Which solvable potential comes closest to a power plus a logarithm in two dimensions?

In the continuum in two dimensions, H = −∇² + V(r) (ħ = 1, mass ½), with V(r) = ln r − 15/r. With n radial nodes, bound the levels (n = 0, m = 0), (n = 0, |m| = 1), (n = 1, m = 0) and (n = 1, |m| = 1) by pointwise comparison with solvable potentials. Errors, in brackets, are relative to the kinetic energy.

Bounds are rounded outwards (lower ones down, upper ones up). Errors and the gap come from the printed numbers.

Let U be V plus the centrifugal term. If U − W ≥ c everywhere, min–max puts each level above c plus W's level, and U − W ≤ c puts it below. Each c is proved in interval arithmetic, for rounded parameters. Only some of the forms tried are listed. On each side the last is the best, leaving aside any that barely improves on a simpler one. Errors are measured from the middle of the node count's interval.

For n = 0, m = 0, U = ln r − 15/r − 0.25/r², and a validated node count gives −227.98 < E < −227.97, with a kinetic energy near 226.
- The Coulomb form, W = s(s − 1)/r² − b/r, has the level −b²/(2n + 2s)². With s = 0.5 and b = 15.1: W = −0.25/r² − 15.1/r and U − W ≥ −1.31, tightest at r ≈ 0.10. Adding −(15.1/1)² ≈ −228.01 gives E ≥ −229.4 (0.63%).
- From below, the search found no gain from moving s away from 0.5 in the Coulomb form.
- The oscillator form, W = s(s − 1)/r² + b²r², has the level b(4n + 2s + 1). With s = 0.5 and b = 58.2: W = −0.25/r² + 3387.24r² and U − W ≤ −174.6, tightest at r ≈ 0.13. Adding 58.2·2 ≈ 116.4 gives E ≤ −58 (75%).
- From above, the search found no gain from moving s away from 0.5 in the oscillator form.
The gap is 76%. This is how far the two best curves lie from U:
r | 0.0071 | 0.023 | 0.056 | 0.11 | 0.19
probability inside r | 2% | 15% | 50% | 84% | 98%
Coulomb, below | 10 | 2 | 0.2 | 0.01 | 0.2
oscillator, above | 1943 | 483 | 107 | 5 | 28

For n = 0, |m| = 1, U = ln r − 15/r + 0.75/r², and a validated node count gives −26.0569 < E < −26.0568, with a kinetic energy near 26.0.
- Coulomb, with s = 1.5 and b = 15.3: W = 0.75/r² − 15.3/r and U − W ≥ −0.204, tightest at r ≈ 0.30. Adding −(15.3/3)² ≈ −26.010 gives E ≥ −26.22 (0.63%).
- Oscillator, with s = 1.5 and b = 7.46: W = 0.75/r² + 55.6516r² and U − W ≤ −44.54, tightest at r ≈ 0.52. Adding 7.46·4 ≈ 29.84 gives E ≤ −14.7 (44%).
- The trigonometric Rosen–Morse form, W = s(s − 1)α²/sin²(αr) − bα cot(αr), has the level −b²/(2n + 2s)² + α²(n + s)² inside a wall at π/α. With α = 0.49, s = 1.51 and b = 15.3: W = 0.18490101/sin²(0.49r) − 7.497 cot(0.49r) and U − W ≤ −0.845, tightest at r ≈ 0.41. Adding 0.7399² − (15.3/3.02)² ≈ −25.1192 gives E ≤ −25.964 (0.36%).

For n = 1, m = 0, U = ln r − 15/r − 0.25/r², and a validated node count gives −25.889 < E < −25.888, with a kinetic energy near 26.0.
- Coulomb, with s = 0.5 and b = 15.3: W = −0.25/r² − 15.3/r and U − W ≥ −0.204, tightest at r ≈ 0.30. Adding −(15.3/3)² ≈ −26.010 gives E ≥ −26.22 (1.3%).
- Trigonometric Rosen–Morse, with α = 0.15, s = 1 and b = 16.5: W = −2.475 cot(0.15r) and U − W ≤ 1.26, tightest at r ≈ 5.2. Adding 0.3² − (16.5/4)² ≈ −16.93 gives E ≤ −15.6 (40%).

For n = 1, |m| = 1, U = ln r − 15/r + 0.75/r², and a validated node count gives −8.9613 < E < −8.9612, with a kinetic energy near 9.98.
- Coulomb, with s = 1.5 and b = 15.8: W = 0.75/r² − 15.8/r and U − W ≥ 0.776, tightest at r ≈ 0.80. Adding −(15.8/5)² ≈ −9.986 gives E ≥ −9.21 (2.5%).
- Oscillator, with s = 1.5 and b = 1.11: W = 0.75/r² + 1.2321r² and U − W ≤ −11.7, tightest at r ≈ 1.9. Adding 1.11·8 ≈ 8.880 gives E ≤ −2.82 (62%).
- Trigonometric Rosen–Morse, with α = 0.33, s = 1.51 and b = 15.4: W = 0.08386389/sin²(0.33r) − 5.082 cot(0.33r) and U − W ≤ −0.2051, tightest at r ≈ 1.2. Adding 0.8283² − (15.4/5.02)² ≈ −8.72488 gives E ≤ −8.929 (0.32%).

By these comparisons, the step from (n = 0, |m| = 1) up to (n = 1, m = 0) is between −1 and 11, which leaves their order open.